Can one electron bind six equal nuclei as a trigonal prism? Bounding the critical charge with a few certificates

An electron moves around these fixed nuclei, whose positions in bohr are R times these (x, y, z):
  1: charge 1 at (0.58, 0, 0.5)
  2: charge 1 at (−0.29, 0.5, 0.5)
  3: charge 1 at (−0.29, −0.5, 0.5)
  4: charge 1 at (0.58, 0, −0.5)
  5: charge 1 at (−0.29, 0.5, −0.5)
  6: charge 1 at (−0.29, −0.5, −0.5)
E(R) is the ground-state energy. In atomic units, without the constant repulsion between the nuclei, H = −∇²/2 + V, where V is the sum over the nuclei of −(charge)/(distance from the nucleus). Write Δ for ∇².

The nuclei repel with an energy C/R, where C, the sum of their inverse distances at R = 1, is just over 13.224. If every nucleus has charge Z ≤ 2 instead, and all distances are divided by Z, the total energy is Z²(E(R) + ZC/R). An atom and bare nuclei far apart have −Z²/2. So the shape is bound only if
  ZC < −R(E(R) + 1/2).
Variational calculations with many Gaussians find the right side largest near R = 2.4, where E ≈ −2.7517 makes it 5.404 (computed). So the condition can be met up to about Z = 0.409. The task is to prove, without a basis set, that the right side is at most K = 5.6 for every R up to 10.

A few values of R are enough. With lengths in units of R, R²H is the kinetic energy plus R times a fixed potential, so R²E(R) is a minimum of linear functions of R. It is therefore concave, and lies above its chords. It is 0 at R = 0. The claim is that it lies above the parabola −R²/2 − KR. If a proved bound E ≥ e puts it above by a margin
  m = R²(1/2 + e) + KR,
call √(2m) that point's radius. The chord between two points R₁ < R₂ stays above the parabola if R₂ − R₁ is at most the sum of their radii, since the tangent from each point touches the parabola one radius away. So it is enough to cover the range from 0 to 10 with intervals of these radii, the last of them centred at 10 or beyond.

The local energy of φ = exp(−S) is
  W = Hφ/φ = V + ΔS/2 − |∇S|²/2.
For any state ψ, integration by parts gives ⟨ψ|H − W|ψ⟩ = ∫|∇ψ − ψ∇φ/φ|²/2 ≥ 0, so E ≥ inf W (Barta's inequality). Here S must be finite inside the region. It may have cusps, but no kink across a surface, which would add a delta function to W. “Proved” means that W ≥ the bound was verified for all configurations by interval arithmetic on boxes, with 1/r as a coordinate far away, and with each pole bounded through its coefficient. Proved bounds on E, and their radii, are rounded down.

Terms that are alike share a coefficient, and are written as sums:
  Σ is over all the nuclei
  Σ_K is over the pairs (1, 2), (1, 3), (2, 3), (4, 5), (4, 6) and (5, 6), 1.0R apart
  Σ_L is over the pairs (1, 4), (2, 5) and (3, 6), 1.0R apart
  Σ_M is over the pairs (1, 5), (1, 6), (2, 4), (2, 6), (3, 4) and (3, 5), 1.4R apart
Inside a sum, a is the electron's distance from the first nucleus and b from the second. So |∇a| = 1 and Δa = 2/a, and c = ∇a·∇b is the cosine of the angle between the directions to the two nuclei. Also r² = x² + y² + z².

Each new term in S comes from a scan of simple ones, with constants sized from the charges and the variational calculation at that R. Every candidate in turn is added, with all the coefficients roughly optimized, and one is picked by how much of the gap to the computed E it closes, with a penalty for its length. The other candidates shown are sampled afterwards, favouring those that gain, but leaving out any that beat it or nearly tie.

Round 1. Try R = 0.7. There E ≈ −6.93 (computed), which would allow a radius of 1.2. With only the term Σ(a), S loses too much of the margin. Try about 15 candidates for another term, including these:
  term | best bound | radius
  1/Σ(1/(1 + a)) | −7.23 | 1.1
  ln(Σ(exp(−1.2a))) | −7.10 | 1.2
Keep ln(Σ(exp(−1.2a))).
With S = 0.01 Σ(a) − 2.6 ln(Σ(exp(−1.2a))), E ≥ −7.14 is proved.
So m = 0.7²(1/2 − 7.14) + 5.6×0.7 ≈ 0.666, and the radius is at least 1.15, which reaches from 0 to 1.85. The intervals now reach R = 1.85.

Round 2. Step beyond the intervals by about the last radius, and try R = 3. There E ≈ −2.286 (computed), which would allow a radius of 1.2. The terms so far give at best −2.435 (computed), which loses too much of the margin. Try about 100 candidates for another term, including these:
  term | best bound | radius
  ln(Σ(exp(−2a))) | −2.370 | none
  Σ_K(ln(5 + ab)) | −2.429 | none
  Σ_K(ab/(a + b)) | −2.427 | none
  Σ_K(ln(0.5 + ab)) | −2.433 | none
Keep ln(Σ(exp(−2a))). That is still too low, so try about 100 candidates for another term, including these:
  term | best bound | radius
  1/(5 + r²) | −2.356 | 0.44
  ln(Σ(1/(10 + a²))) | −2.361 | 0.32
  Σ_M((a − b)⁴) | −2.345 | 0.62
Keep Σ_M((a − b)⁴). That is still too low, so try about 100 candidates for another term, including these:
  term | best bound | radius
  √(0.5 + r²) | −2.338 | 0.72
  z²/(5 + r²)² | −2.327 | 0.84
  Σ_M(1/(a + b)) | −2.326 | 0.86
  √(2 + r²) | −2.335 | 0.75
Keep Σ_M(1/(a + b)).
With S = 0.195 Σ(a) − 0.73 ln(Σ(exp(−1.2a))) + 0.08 ln(Σ(exp(−2a))) − 0.0004 Σ_M((a − b)⁴) + 0.6 Σ_M(1/(a + b)), E ≥ −2.329 is proved.
So m = 3²(1/2 − 2.329) + 5.6×3 ≈ 0.339, and the radius is at least 0.82, which reaches from 2.18 to 3.82. That leaves a hole between 1.85 and 2.18.

Round 3. Try R = 2, inside the hole. There E ≈ −3.193 (computed), which would allow a radius of 0.93.
With S = 0.19 Σ(a) − ln(Σ(exp(−1.2a))) + 0.08 ln(Σ(exp(−2a))) − 0.0008 Σ_M((a − b)⁴) + 0.2 Σ_M(1/(a + b)), E ≥ −3.237 is proved.
So m = 2²(1/2 − 3.237) + 5.6×2 ≈ 0.252, and the radius is at least 0.7, which reaches from 1.3 to 2.7. The intervals now reach R = 3.82.

Round 4. Step beyond the intervals by about the last radius, and try R = 4.4. There E ≈ −1.659 (computed), which would allow a radius of 2.1.
With S = 0.165 Σ(a) − 0.7 ln(Σ(exp(−1.2a))) + 0.1 ln(Σ(exp(−2a))) − 0.00015 Σ_M((a − b)⁴) + 1.2 Σ_M(1/(a + b)), E ≥ −1.721 is proved.
So m = 4.4²(1/2 − 1.721) + 5.6×4.4 ≈ 1.00, and the radius is at least 1.41, which reaches from 2.99 to 5.81. The intervals now reach R = 5.81.

Round 5. Step beyond the intervals by about the last radius, and try R = 7. There E ≈ −1.159 (computed), which would allow a radius of 3.7. The terms so far give at best −1.244 (computed), which loses too much of the margin. Try about 100 candidates for another term, including these:
  term | best bound | radius
  Σ_M(ln(5 + (a − b)²)) | −1.243 | 2.4
  Σ_L((a − b)⁴) | −1.237 | 2.5
  Σ_K((a − b)⁴) | −1.218 | 2.8
  Σ_K(ab/(a + b)) | −1.224 | 2.7
Keep Σ_K((a − b)⁴).
With S = 0.12 Σ(a) − 0.65 ln(Σ(exp(−1.2a))) + 0.1 ln(Σ(exp(−2a))) − 0.00004 Σ_M((a − b)⁴) + Σ_M(1/(a + b)) − 0.00003 Σ_K((a − b)⁴), E ≥ −1.227 is proved.
So m = 7²(1/2 − 1.227) + 5.6×7 ≈ 3.58, and the radius is at least 2.67, which reaches from 4.33 to 9.67. The intervals now reach R = 9.67.

Round 6. The end of the range needs a certificate of its own, so try R = 10. There E ≈ −0.944 (computed), which would allow a radius of 4.8.
With S = 0.09 Σ(a) − 0.9 ln(Σ(exp(−1.2a))) + 0.2 ln(Σ(exp(−2a))) − 0.00001 Σ_M((a − b)⁴) + 2 Σ_M(1/(a + b)) − 0.000009 Σ_K((a − b)⁴), E ≥ −0.993 is proved.
So m = 10²(1/2 − 0.993) + 5.6×10 ≈ 6.70, and the radius is at least 3.66, which reaches from 6.34 to 13.66. The intervals now reach R = 13.66.

These 6 certificates prove E(R) ≥ −1/2 − 5.6/R for all R ≤ 10. So at none of those sizes can one electron bind this shape if 0.424 ≤ Z ≤ 2, where the lower end is just over K/C. In particular, H₆⁵⁺ is not bound in this shape at any of these sizes.